Chiral 4-state clock chain, with J₁, J₂, J₃ and D₂

An infinite chain has angles φ that are multiples of 90°. The energy is the sum over i of w = J₁·cos(φᵢ − φᵢ₋₁) + J₂·cos(φᵢ − φᵢ₋₂) + J₃·cos(φᵢ − φᵢ₋₃) + D₂·cos(φᵢ − φᵢ₋₂ − 90°). Bound the least energy per site, E₀, over all sequences, for (J₁, J₂, J₃, D₂) = (−2, 3, 2, −4), (−1, 2, 2, 1) and (1, −3, −1, 1).

Only the turns φᵢ − φᵢ₋₁ matter. Write each as a digit, in units of 90°. A sequence is a walk v → v′ on 16 states, the last two symbols, and w(x) is the cost of appending x. For any function u, u(v′) − u(v) telescopes, so E₀ ≥ min [w + u(v′) − u(v)] over all steps. Any cycle's mean cost is an upper bound, and the best u reaches the minimum mean cycle.

For (−2, 3, 2, −4), no step is cheaper than appending 0 to 11, so E₀ ≥ −2 − 2 − 4 = −8. Let fₖ(v) = min [w + fₖ₋₁(v′)], with f₀ = 0, be the least cost of k steps from v.

v | w(0) | w(1) | w(2) | w(3) | f₁ | f₂ | f₃ | f₄
00 | 3 | −4 | −3 | 4 | −4 | −10 | −17 | −23
01 | −6 | −5 | 6 | 5 | −6 | −13 | −19 | −25
02 | −7 | 4 | 7 | −4 | −7 | −11 | −17 | −24
03 | 2 | 5 | −2 | −5 | −5 | −8 | −11 | −17
10 | 1 | −6 | −1 | 6 | −6 | −12 | −19 | −25
11 | −8 | −3 | 8 | 3 | −8 | −14 | −20 | −27
12 | −5 | 6 | 5 | −6 | −6 | −9 | −15 | −22
13 | 4 | 3 | −4 | −3 | −4 | −9 | −13 | −19
20 | −1 | −4 | 1 | 4 | −4 | −10 | −17 | −23
21 | −6 | −1 | 6 | 1 | −6 | −12 | −18 | −25
22 | −3 | 4 | 3 | −4 | −4 | −7 | −13 | −20
23 | 2 | 1 | −2 | −1 | −2 | −7 | −11 | −17
30 | 1 | −2 | −1 | 2 | −2 | −8 | −15 | −21
31 | −4 | −3 | 4 | 3 | −4 | −11 | −17 | −23
32 | −5 | 2 | 5 | −2 | −5 | −9 | −15 | −22
33 | 0 | 3 | 0 | −3 | −3 | −6 | −9 | −15

Cutting the walk into free pieces of k steps gives E₀ ≥ min fₖ/k = −8, −7, −20/3, −27/4. Karp's algorithm finds the cycle (011), which gives E₀ ≤ −19/3, leaving gaps of 14%, 5.4%, 2.7%, 3.4%. Gaps are relative to the full range of the energy per site, from the minimum to the maximum mean cycle, 37/3. Take u = min [fₖ + (19/3)k] over k = 0 to 4. Then no excess Δ = w + u(v′) − u(v) + 19/3 is negative:

v | u | Δ(0) | Δ(1) | Δ(2) | Δ(3)
00 | 0 | 28/3 | 2 | 8/3 | 31/3
01 | −1/3 | 2/3 | 0 | 38/3 | 35/3
02 | −2/3 | 0 | 11 | 14 | 3
03 | 0 | 25/3 | 34/3 | 13/3 | 4/3
10 | 0 | 22/3 | 0 | 14/3 | 37/3
11 | −5/3 | 0 | 10/3 | 16 | 11
12 | 0 | 4/3 | 37/3 | 34/3 | 1/3
13 | 0 | 31/3 | 28/3 | 7/3 | 10/3
20 | 0 | 16/3 | 2 | 20/3 | 31/3
21 | 0 | 1/3 | 11/3 | 37/3 | 22/3
22 | 0 | 10/3 | 31/3 | 28/3 | 7/3
23 | 0 | 25/3 | 22/3 | 13/3 | 16/3
30 | 0 | 22/3 | 4 | 14/3 | 25/3
31 | 0 | 7/3 | 5/3 | 31/3 | 28/3
32 | 0 | 4/3 | 25/3 | 34/3 | 13/3
33 | 0 | 19/3 | 28/3 | 19/3 | 10/3

Δ vanishes along 11 → 10 → 01 → 11, which repeats (011), so E₀ = (J₁ − J₂ − 3J₃ + 2D₂)/3 = −19/3. No other cycle ties. A cheapest fault, …(011) 01011 (011)…, pays 2/3 on 01 → 10. Now vary J₂ alone. As E₀ is concave, certificates at the crossings and limits (not shown) prove the whole table.

a ground state | E₀ | range
(0) | J₂ | J₂ ≤ −6
(01) | −6 | −6 ≤ J₂ ≤ 2
(011) | (−16 − J₂)/3 | 2 ≤ J₂ ≤ 8
(1) | −J₂ | J₂ ≥ 8

For (−1, 2, 2, 1), no step is cheaper than appending 0 to 02, so E₀ ≥ −1 − 2 − 2 = −5.

v | w(0) | w(1) | w(2) | w(3) | f₁ | f₂ | f₃ | f₄
00 | 3 | 1 | −3 | −1 | −3 | −8 | −9 | −13
01 | 0 | −4 | 0 | 4 | −4 | −6 | −8 | −12
02 | −5 | −1 | 5 | 1 | −5 | −6 | −10 | −14
03 | −2 | 4 | 2 | −4 | −4 | −8 | −11 | −15
10 | 1 | −1 | −1 | 1 | −1 | −6 | −7 | −11
11 | −2 | −2 | 2 | 2 | −2 | −4 | −8 | −10
12 | −3 | 1 | 3 | −1 | −3 | −4 | −8 | −12
13 | 0 | 2 | 0 | −2 | −2 | −6 | −9 | −13
20 | −1 | 1 | 1 | −1 | −1 | −5 | −9 | −12
21 | 0 | 0 | 0 | 0 | 0 | −3 | −6 | −9
22 | −1 | −1 | 1 | 1 | −1 | −2 | −6 | −10
23 | −2 | 0 | 2 | 0 | −2 | −5 | −9 | −13
30 | 1 | 3 | −1 | −3 | −3 | −7 | −11 | −14
31 | 2 | −2 | −2 | 2 | −2 | −5 | −6 | −10
32 | −3 | −3 | 3 | 3 | −3 | −4 | −8 | −12
33 | −4 | 2 | 4 | −2 | −4 | −7 | −11 | −15

So E₀ ≥ min fₖ/k = −5, −4, −11/3, −15/4. Karp's algorithm finds the cycle (033), which gives E₀ ≤ −11/3, leaving gaps of 20%, 5.0%, 0, 1.3%. Gaps are relative to the full range, 20/3. Take u = min [fₖ + (11/3)k] over k = 0 to 4. Then no excess Δ = w + u(v′) − u(v) + 11/3 is negative:

v | u | Δ(0) | Δ(1) | Δ(2) | Δ(3)
00 | −2/3 | 20/3 | 5 | 0 | 8/3
01 | −1/3 | 4 | 0 | 4 | 8
02 | −4/3 | 0 | 4 | 10 | 6
03 | −2/3 | 7/3 | 25/3 | 19/3 | 0
10 | 0 | 4 | 7/3 | 4/3 | 4
11 | 0 | 5/3 | 5/3 | 17/3 | 17/3
12 | 0 | 2/3 | 14/3 | 20/3 | 8/3
13 | 0 | 11/3 | 17/3 | 11/3 | 4/3
20 | 0 | 2 | 13/3 | 10/3 | 2
21 | 0 | 11/3 | 11/3 | 11/3 | 11/3
22 | 0 | 8/3 | 8/3 | 14/3 | 14/3
23 | 0 | 5/3 | 11/3 | 17/3 | 10/3
30 | 0 | 4 | 19/3 | 4/3 | 0
31 | 0 | 17/3 | 5/3 | 5/3 | 17/3
32 | 0 | 2/3 | 2/3 | 20/3 | 20/3
33 | −1/3 | 0 | 6 | 8 | 5/3

Δ vanishes along 33 → 30 → 03 → 33, which repeats (033), so E₀ = (J₁ − J₂ − 3J₃ − 2D₂)/3 = −11/3. No other cycle ties. A cheapest fault, …(033) 3 (033)…, pays 5/3 on 33 → 33. Now vary D₂ alone.

a ground state | E₀ | range
(01) | (2D₂ − 3)/2 | D₂ ≤ −9/2
(011) | (2D₂ − 9)/3 | −9/2 ≤ D₂ ≤ 0
(033) | (−9 − 2D₂)/3 | 0 ≤ D₂ ≤ 9/2
(03) | (−3 − 2D₂)/2 | D₂ ≥ 9/2

For (1, −3, −1, 1), no step is cheaper than appending 2 to 02, so E₀ ≥ −1 − 3 − 1 = −5.

v | w(0) | w(1) | w(2) | w(3) | f₁ | f₂ | f₃ | f₄
00 | −3 | 1 | 3 | −1 | −3 | −6 | −9 | −12
01 | 2 | 4 | −2 | −4 | −4 | −7 | −10 | −13
02 | 5 | −1 | −5 | 1 | −5 | −8 | −11 | −14
03 | 0 | −4 | 0 | 4 | −4 | −7 | −10 | −13
10 | −2 | 2 | 2 | −2 | −2 | −6 | −9 | −12
11 | 3 | 3 | −3 | −3 | −3 | −7 | −10 | −13
12 | 4 | −2 | −4 | 2 | −4 | −7 | −10 | −13
13 | −1 | −3 | 1 | 3 | −3 | −6 | −9 | −12
20 | −1 | 1 | 1 | −1 | −1 | −5 | −8 | −11
21 | 2 | 2 | −2 | −2 | −2 | −6 | −9 | −12
22 | 3 | −1 | −3 | 1 | −3 | −6 | −9 | −12
23 | 0 | −2 | 0 | 2 | −2 | −5 | −8 | −11
30 | −2 | 0 | 2 | 0 | −2 | −5 | −8 | −11
31 | 1 | 3 | −1 | −3 | −3 | −6 | −9 | −12
32 | 4 | 0 | −4 | 0 | −4 | −7 | −10 | −13
33 | 1 | −3 | −1 | 3 | −3 | −6 | −9 | −12

So E₀ ≥ min fₖ/k = −5, −4, −11/3, −7/2. Karp's algorithm finds the cycle (0), which gives E₀ ≤ −3, leaving gaps of 33%, 17%, 11%, 8.3%. Gaps are relative to the full range, 6. Take u = min [fₖ + 3k] over k = 0 to 4. Then no excess Δ = w + u(v′) − u(v) + 3 is negative:

v | u | Δ(0) | Δ(1) | Δ(2) | Δ(3)
00 | 0 | 0 | 3 | 4 | 1
01 | −1 | 6 | 7 | 1 | 0
02 | −2 | 10 | 4 | 0 | 6
03 | −1 | 4 | 0 | 3 | 8
10 | 0 | 1 | 4 | 3 | 0
11 | −1 | 7 | 6 | 0 | 1
12 | −1 | 8 | 2 | 0 | 6
13 | 0 | 2 | 0 | 3 | 6
20 | 0 | 2 | 3 | 2 | 1
21 | 0 | 5 | 4 | 0 | 1
22 | 0 | 6 | 2 | 0 | 4
23 | 0 | 3 | 1 | 2 | 5
30 | 0 | 1 | 2 | 3 | 2
31 | 0 | 4 | 5 | 1 | 0
32 | −1 | 8 | 4 | 0 | 4
33 | 0 | 4 | 0 | 1 | 6

Δ vanishes along 00 → 00, which repeats (0), so E₀ = J₁ + J₂ + J₃ = −3. The only other such cycles, (2) and (13), share no state with it or each other, so there is no residual entropy. Now vary J₂ alone.

a ground state | E₀ | range
(0) | J₂ | J₂ ≤ −2
(12) | −2 | −2 ≤ J₂ ≤ 0
(112) | (−6 − J₂)/3 | 0 ≤ J₂ ≤ 3
(1) | −J₂ | J₂ ≥ 3